Effective mass along ∇x from the ground state's density, in an orthorhombic lattice with space group Pbam

In the infinite continuum, H = −∇² + (∇²√ρ)/√ρ has ground state √ρ, where

ρ = 1 + 0.3 C₁ − 0.3 C₂ − 0.15 C₃
C₁ = cos z
C₂ = cos x cos y cos z
C₃ = sin 2x sin y

The coordinates are the phases of the reciprocal basis vectors, in which ∇² = ∂x² + 1.5∂y² + 2∂z². For small k along ∇x the lowest band is φ|k|². Bound φ = m/m*, which is also a mean-field condensate's superfluid fraction at this density.

Bounds are rounded outwards (lower ones down, upper ones up). Percentages come from the printed numbers.

For periodic u, the state √ρ exp(iκ(x + u)) has energy κ²J, where J = ⟨ρ|∇(x + u)|²⟩ is a mean over the cell. The best u is exact to order κ², so φ = min J. Subdividing the cell proves 0.39 ≤ ρ ≤ 1.61, so φ ≥ 0.39. By Cauchy–Schwarz, any conserved current also gives a lower bound. A uniform one gives φ ≥ 1/⟨1/ρ⟩ ≥ 0.93, and straight streamlines (Leggett) the mean of each line's harmonic mean, φ ≥ 0.98. At fixed x, ρ averages to 1, so no u(x) improves on φ ≤ 1.

Any u has a residual r = ∇·ρ∇(x + u), and correcting it would lower J by exactly ⟨r (−∇·ρ∇)⁻¹ r⟩. Replacing ρ there by its extremes puts the minimum between J − R/0.39 and J − R/1.61, where R = ⟨r (−∇²)⁻¹ r⟩. These 13 waves are needed, with −∇²f = tf:

wave | t | mean square
f₁ = sin x cos y cos z | 4.5 | 1/8
f₂ = cos 2x sin y | 5.5 | 1/4
f₃ = sin x cos y | 2.5 | 1/4
f₄ = sin 2x | 4 | 1/2
f₅ = cos 2x sin y cos z | 7.5 | 1/8
f₆ = cos x sin 2y cos z | 9 | 1/8
f₇ = sin 2x cos 2y | 10 | 1/4
f₈ = sin x cos y cos 2z | 10.5 | 1/8
f₉ = sin 2x cos 2z | 12 | 1/4
f₁₀ = sin 4x | 16 | 1/2
f₁₁ = cos 3x sin 2y cos z | 17 | 1/8
f₁₂ = sin 2x cos 2y cos 2z | 18 | 1/8
f₁₃ = sin 4x cos 2y | 22 | 1/4

∇x·∇C₁ = 0, ∇x·∇C₂ = −f₁ and ∇x·∇C₃ = 2 f₂. So u = 0 has r = 0.3 f₁ − 0.3 f₂ and R = 0.3²×(1/8)/4.5 + 0.3²×(1/4)/5.5 ≈ 0.006591, giving 0.9831 ≤ φ ≤ 0.9960. Next vary u in f₁ and f₂.

−∇·(C₁∇f₁) = (5/4) f₃ + (13/4) f₈
−∇·(C₂∇f₁) = (1/4) f₄ + (5/8) f₇ + (3/4) f₉ + (9/8) f₁₂
−∇·(C₃∇f₁) = f₆ − 2 f₁₁
−∇·(C₁∇f₂) = (11/2) f₅
−∇·(C₂∇f₂) = (5/4) f₆ + (9/4) f₁₁
−∇·(C₃∇f₂) = 2 f₁₀ − (11/4) f₁₃

With coefficients c₁ and c₂, J = 1 − 0.075 c₁ + 0.15 c₂ + 0.5625 c₁² + 1.375 c₂². Near its minimum, u = 0.067 f₁ − 0.055 f₂ has J ≈ 0.993409 and
r = −0.0015 f₁ + 0.0025 f₂ − 0.025125 f₃ + 0.005025 f₄ + 0.09075 f₅ − 0.010575 f₆ + 0.0125625 f₇ − 0.065325 f₈ + 0.015075 f₉ − 0.0165 f₁₀ − 0.057225 f₁₁ + 0.0226125 f₁₂ + 0.0226875 f₁₃.
Then R ≈ 0.000307 (its largest parts being 45% from f₅, 21% from f₃ and 17% from f₈), so 0.99262 ≤ φ ≤ 0.99322. The best u has the symmetry of ∇x·∇ρ, and all such waves up to a cutoff give:

symmetrized waves in u | J ≤ | φ ≥ | φ ≤ | width/(1 − φ) | time
6 with t ≤ 5.5 | 0.99335 | 0.99272 | 0.99320 | 6.9% | 9 ms
14 with t ≤ 10.5 | 0.99315 | 0.99299 | 0.99311 | 1.7% | 6 ms
31 with t ≤ 18.5 | 0.993085 | 0.993052 | 0.993078 | 0.38% | 4 ms
69 with t ≤ 34 | 0.9930709 | 0.9930692 | 0.9930705 | 0.019% | 10 ms
153 with t ≤ 58 | 0.99307009 | 0.99307003 | 0.99307008 | 0.00072% | 7 ms

So 1.00697827 ≤ m*/m ≤ 1.00697833. Second order in ρ − 1 gives 1 − 0.006591, which is provably too high, by about 4.9% of 1 − φ. Along ∇y, φ lies in [0.99441, 0.99442], so that direction is lighter. Along ∇z, φ lies in [0.94783, 0.94784], so that direction is heavier.

Changing the modulation gives:

ρ | second order | certified φ
1 + 0.15 C₁ − 0.15 C₂ − 0.075 C₃ | 0.99835 | [0.99833, 0.99834]
1 − 0.3 C₂ − 0.15 C₃ | 0.99341 | [0.99335, 0.99336]
1 + 0.3 C₁ − 0.15 C₃ | 0.99591 | [0.99574, 0.99575]
1 + 0.3 C₁ − 0.3 C₂ | 0.99750 | [0.99735, 0.99736]